Ground-state bootstrap of an anharmonic well in a magnetic field

A spinless particle of unit mass and charge moves in ℝ³, with ħ = 1, in a uniform field B = 3 along z. H = ½(p − A)² + V, with A = ½B(−y, x, 0) and
  V = 0.5(x² − 3)² + 0.5y² + 3x²y² + 0.25z² + 2x²z².
Bound the ground energy E₀ on both sides.

Bounds, including those on trial energies, are rounded outwards (lower ones down, upper ones up). Widths, growth factors and percentages come from the printed numbers, and keep two significant digits.

Expanded,
  H = 0.5p_x² + 0.5p_y² + 0.5p_z² − 1.5xp_y + 1.5yp_x + 0.5x⁴ + 3x²y² + 2x²z² − 1.875x² + 1.625y² + 0.25z² + 4.5.
Means are averaged over the symmetries z → −z; (x, y) → (−x, −y); y → −y with complex conjugation. The equations of motion are
  i[H, x] = p_x + 1.5y
  i[H, y] = p_y − 1.5x
  i[H, z] = p_z
  i[H, p_x] = 1.5p_y − 2x³ − 6xy² − 4xz² + 3.75x
  i[H, p_y] = −1.5p_x − 6x²y − 3.25y
  i[H, p_z] = −4x²z − 0.5z
and stationarity gives
  O = xy: ⟨xp_y⟩ + ⟨yp_x⟩ − 1.5⟨x²⟩ + 1.5⟨y²⟩ = 0
  O = xp_x: ⟨p_x²⟩ + 1.5⟨xp_y⟩ + 1.5⟨yp_x⟩ − 2⟨x⁴⟩ − 6⟨x²y²⟩ − 4⟨x²z²⟩ + 3.75⟨x²⟩ = 0
  O = yp_y: ⟨p_y²⟩ − 1.5⟨xp_y⟩ − 1.5⟨yp_x⟩ − 6⟨x²y²⟩ − 3.25⟨y²⟩ = 0
  O = zp_z: ⟨p_z²⟩ − 4⟨x²z²⟩ − 0.5⟨z²⟩ = 0
No operator lowers the ground energy, so ⟨O†[H, O]⟩ ≥ 0:
  O = x − iy: −⟨xp_y⟩ + ⟨yp_x⟩ + 1.5⟨x²⟩ + 1.5⟨y²⟩ + 1 ≥ 0
  O = p_x + ip_y: −1.5⟨p_x²⟩ − 1.5⟨p_y²⟩ + 2⟨x³p_y⟩ − 6⟨x²yp_x⟩ + 6⟨xy²p_y⟩ + 4⟨xz²p_y⟩ − 3.75⟨xp_y⟩ − 3.25⟨yp_x⟩ + 6⟨x²⟩ + 3⟨y²⟩ + 2⟨z²⟩ − 0.25 ≥ 0
  O = p_x − ip_y: 1.5⟨p_x²⟩ + 1.5⟨p_y²⟩ − 2⟨x³p_y⟩ + 6⟨x²yp_x⟩ − 6⟨xy²p_y⟩ − 4⟨xz²p_y⟩ + 3.75⟨xp_y⟩ + 3.25⟨yp_x⟩ + 6⟨x²⟩ + 3⟨y²⟩ + 2⟨z²⟩ − 0.25 ≥ 0
  O = p_x − ix: −⟨p_x²⟩ + 1.5⟨xp_y⟩ − 1.5⟨yp_x⟩ − 2⟨x⁴⟩ − 6⟨x²y²⟩ − 4⟨x²z²⟩ + 6.75⟨x²⟩ + 3⟨y²⟩ + 2⟨z²⟩ − 1.375 ≥ 0
  O = p_z − iz: −⟨p_z²⟩ − 4⟨x²z²⟩ + 2⟨x²⟩ − 0.5⟨z²⟩ + 0.75 ≥ 0
Products of x and p are Weyl-ordered.

The lowest Landau level and V ≥ 0 give E₀ ≥ 1.5. With mixed moments, H equals 1.6 + 3x²y² + 2x²z² + Σ v†Gv, where the positive pivots of G's Gaussian elimination show that it is a sum of squares:
  v = (x², 1), G = [0.5, −1.5075; −1.5075, 4.8], pivots ≈ 0.50, 0.25
    v†Gv = 0.5x⁴ − 3.015x² + 4.8
  v = (p_y, ip_x, iy, x), G = [0.5, −0.464, −0.86, −0.75; −0.464, 0.5, 0.75, 0.708; −0.86, 0.75, 1.625, 1.28; −0.75, 0.708, 1.28, 1.14], pivots ≈ 0.50, 0.069, 0.11, 0.013
    v†Gv = 0.5p_x² + 0.5p_y² − 1.5xp_y + 1.5yp_x + 1.14x² + 1.625y² − 1.568
  v = (ip_z, z), G = [0.5, 0.332; 0.332, 0.25], pivots ≈ 0.50, 0.030
    v†Gv = 0.5p_z² + 0.25z² − 0.332
So E₀ ≥ 1.6.

By themselves, squares O†O with O above weight 2 add nothing, since their leading terms can't cancel. They count in the rows that impose both ⟨O†O⟩ ≥ 0 and ⟨O†[H, O]⟩ ≥ 0. The weights are 1 for x, y and z and 2 for each momentum. The table has the least and greatest ⟨H⟩ that the constraints allow, for all O up to a weight, from exactly checked semidefinite duals. The width between them is relative to E₀ − min V ≈ 5.37.

constraints | free moments | lower | upper | width | seconds
squares only | 14 | 1.93 | none | — | 0.1
both, weight 2 | 13 | 1.93 | 7.25 | 0.99 | 0.2
both, weight 3 | 34 | 5.20 | 6.23 | 0.19 | 0.3
both, weight 4 | 71 | 5.3617 | 5.50 | 0.026 | 2
both, weight 5 | 139 | 5.36684 | 5.379 | 0.0023 | 24
both, weight 6 | 245 | 5.3669955 | 5.3731 | 0.0011 | 270

A trial state with 24 oscillator states a mode gives E₀ ≤ 5.3670005. With constraints left out at weight 4, each bound's distance from the opposite end of the best interval, [5.3669955, 5.3670005], grows by the factor in brackets:

restriction | lower | upper
momenta appear in no product | 4.95 (×79) | 6.87 (×11)
no product of two momenta | 5.334 (×6.2) | 5.64 (×2.1)
no O above weight 2 mixes variables | 4.32 (×200) | 7.15 (×13)
⟨O†[H, O]⟩ ≥ 0 only to weight 3, stationarity kept | 5.20 (×32) | 6.23 (×6.5)
⟨O†O⟩ only to weight 3 | 5.308 (×11) | 5.84 (×3.6)

With ⟨H⟩ at most the trial state's energy, the constraints bound other means, beside uncertified values.

mean of | certified at weight 4 | an optimum with squares only
L = xp_y − yp_x | [2.34, 2.52] | 3.81
x² + y² | [1.926, 2.007] | 3.17
x² − y² | [1.674, 1.745] | 2.84
(x² + y²)² | [5.07, 5.34] | not fixed

The trial states (x + iy)ᵐ exp(−(x² + y²)/4v − z²/1.12) have energies
  m = 0: 0.25/v + 7023/1400 + 0.31v + 4.5v² ≤ 6.347 at v = 0.29
  m = 1: 0.5/v + 4923/1400 + 0.62v + 13.5v² ≤ 6.514 at v = 0.26
At B = 0, weight 4 and a trial state put the ground energy in [4.8606, 4.8675], so the diamagnetic shift is in [0.49949, 0.50641]. Keeping the zero-field state adds B²⟨x² + y²⟩/8 ≈ 1.90, which is 280% above the shift's upper bound. In other fields, at weight 4:

B | E₀ | ⟨xp_y − yp_x⟩
1.5 | [5.01, 5.19] | [0.74, 1.21]
4.5 | [5.78, 5.96] | [3.46, 4.17]
6 | [6.28, 6.48] | [5.03, 5.89]